Ground state of 26 particles with the inverse-cube repulsion 1/r³ in a 3D harmonic trap

26 identical classical particles move in 3 dimensions, each with the energy U = ρ²/2 at distance ρ from the centre. Each of the 325 pairs adds v = 1/r³, with r the straight-line distance. Enclose the lowest energy E₀ over all configurations.

Bounds are rounded outwards (lower ones down, upper ones up). Gaps come from the printed bounds.

The tangent in r² at r = 2.4 gives v ≥ 0.18084 − 0.018839r² (rounded outwards). As Σ_pairs r² ≤ 26 Σρ², each particle is left with U − 0.489814ρ² ≥ 0, and E₀ ≥ 58.7.

The best of 600 numerical descents (point group S4), with its particles grouped by ρ, and with distances and energies from the unrounded positions:
particles | ρ | nearest r | ΣU | Σv within
4 | 0.868 | 1.414 | 1.51 | 2.11
22 | 1.95 to 2.19 | 1.42 to 1.54 | 47.47 | 19.01
Pairs between rows add 11.53. The total, verified and rounded up, gives E₀ ≤ 81.63.

Let K(x, x′) = Σ_m K_m(ρ, ρ′) P_m(cos γ), with Legendre polynomials of the angle γ at the centre. If each K_m is a positive semidefinite form in a few functions of ρ, then Σ_ij K, with i = j included, is a sum of squares. Subtracting it and sharing the one-body terms among the pairs gives E₀ ≥ 325 min [v − 2K(x, x′) + W(x) + W(x′)] with W = [U − K(x, x)]/25. With functions adapted to the trial configuration above, a semidefinite program picks K at sampled positions, and the minimum is then bounded rigorously on small cells, and far out by the growth of U. Its dual, the relaxed optimum, is a pair distribution that no configuration need have. The table gives its (uncertified) particle count and mean ρ in zones cut midway between the rows above. Gaps are relative to 26a|v′(a)| = 21.8, with a = 1.53 the median nearest distance.
functions for m = 0, 1, … | relaxed optimum | lower bound | gap | seconds
3 1 1 1 | 17.78 at 1.3, 8.22 at 2.28 | 65.8 | 73% | 4.4
4 2 2 1 1 1 | 1.45 at 0.48, 24.55 at 1.87 | 76.01 | 26% | 4.4
5 3 3 2 2 1 1 1 | 4.56 at 1, 21.44 at 2.04 | 80.49 | 5.2% | 6.0
6 4 4 3 3 2 2 1 1 1 | 4.14 at 0.9, 21.86 at 2.07 | 81.26 | 1.7% | 7.2
6 5 4 4 3 3 3 2 2 1 1 1 1 | 4.03 at 0.88, 21.97 at 2.07 | 81.37 | 1.2% | 6.6

A harmonic costs nothing on a thin shell where its own sum vanishes. On the trial's largest row, the unrounded angles give Σ_ij P_m(cos γ) = 0, 0.0002, 0.33, 0.19, 0.03, 0.07, 8.69, 80.38, 64.19, 4.76, 3.84, 7.78 for m = 1 to 12. Of the best kernel's gap of 0.26 (with shares from unrounded values), 21% is the trial's Σ_ij K, led by m = 7 (14%). Passing from sampled positions to whole cells loses 15%, and the rest is pairs above the minimum.

The number n of particles with ρ < 1.4375 is 4 in the trial and 4.03 in the best kernel's relaxed optimum. Once n is fixed, pairs with two, one or no particles there can have separate minima. For n = 4 a new kernel gives 6 × 0.25161 + 88 × 0.25009 + 231 × 0.25053 ≥ 81.39. One more kernel is made for n = 0 to 3 together and one for n = 5 to 26 together (21 s in all), and each n takes the best bound from any kernel, the earlier ones included:
n | E, at least
0 | 81.66
1 | 81.62
2 | 81.56
3 | 81.47
4 | 81.39
5 | 81.43
6 | 81.50
7 | 81.57
8 to 26 | 81.64
Bounds above 81.63 rule out all but n = 1 to 7 for a ground state. In all, 81.39 ≤ E₀ ≤ 81.63, a gap of 1.1% against the tangent's 105%.